The quadrupole polarizability of a Coulomb tail with a modified core, in two dimensions

One particle moves in the 2D continuum with H = −½∇² + V and V = −(3/2)/(r + 1). The positive function ψ = (1 + r) exp(−r) solves Hψ = Eψ with E = −1/2, and so is the ground state. For W = r² cos 2φ, bound α = 2⟨Wψ|(H − E)⁻¹|Wψ⟩/⟨ψ|ψ⟩ from both sides, using only averages in ψ. Bounds are rounded outwards. Widths are taken from the printed bounds; other table entries, intermediate steps and diagnostics use unrounded values.

As an exception, percentages come from the printed numbers.

The density ψ² has ⟨r²⟩ = 10/3, ⟨r³⟩ = 9, ⟨r⁴⟩ = 175/6, ⟨r⁵⟩ = 110 and ⟨r⁶⟩ = 945/2. With u = rψ′/ψ, ⟨u²r²⟩ = 35/2, ⟨u²r³⟩ = 70 and ⟨u²r⁴⟩ = 315, and by parts ⟨2urᵏ⟩ = −(k + 2)⟨rᵏ⟩. The angular factor Y = cos 2φ has mean square 1/2, and −r²∇²Y = 4Y.

For a trial response Fψ, the energy above E is ½⟨|∇F|²⟩, so Hylleraas's principle reads α ≥ ⟨4FW − |∇F|²⟩. With F = f(r)Y this is (1/2)⟨4fr² − f′² − 4f²/r²⟩. The best multiple of r² gives Kirkwood's α ≥ (1/2)×(175/3)²/(80/3) = 6125/96 ≈ 63.80. Adding r³ gives the matrix [80/3, 90; 90, 2275/6] and source v = (175/3, 220), so f = 1669r²/1448 + 111r³/362 and α ≥ (1/2)×(585115/4344) = 585115/8688 ≈ 67.347.

From above, take any flow J that carries the induced charge, −∇·(ψ²J) = 2ψ²W. Then ⟨4FW − |∇F|²⟩ = ⟨|J|² − |J − ∇F|²⟩, so α ≤ ⟨|J|²⟩ (Thomson's principle), with no need for a gap. For J = aY r̂ + br∇Y, any a(r) fixes 4b = 2r³ + ra′ + (1 + 2u)a, and α ≤ (1/2)⟨a² + 4b²⟩. A purely angular flow gives α ≤ (1/2)⟨r⁶⟩ = 945/4 ≈ 236.3. For a = cr, the bound is (1/8)[1890 − 2×(700/3)c + Bc²], with B = 4×(35/2) − 8×(10/3) = 130/3. At c = 70/13 it is α ≤ 12355/156 ≈ 79.20. Two terms have B = [130/3, 145; 145, 3535/6] and the source 4v, so a = 1777r/811 + 774r²/811 and α ≤ 655555/9732 ≈ 67.361.

With n terms on each side (powers 2, 3, 4, 5, … in f, and one lower in a):
n | ms | α ≥ | α ≤ | width/α
1 | 1 | 63.8 | 79.2 | 23%
2 | 3 | 67.347 | 67.361 | 0.021%
3 | 5 | 67.3519 | 67.3554 | 0.0052%
4 | 8 | 67.3528 | 67.3540 | 0.0018%
6 | 19 | 67.35319 | 67.35333 | 0.00021%
8 | 32 | 67.353225 | 67.353250 | 3.7×10⁻⁵%
12 | 64 | 67.3532315 | 67.3532328 | 1.9×10⁻⁶%

Before rounding, the width is exactly ⟨|J − ∇F|²⟩. The flow accounts for 77% of it at n = 1 and 55% at n = 2. Kirkwood's value, 6125/96, is 5.3% too low. Read backwards with the last row, Unsöld's α ≤ 2⟨W²⟩/Δ limits the gap Δ from E to this channel's spectrum to at most 0.4331. The continuum is 1/2 above E, so the channel holds a bound state.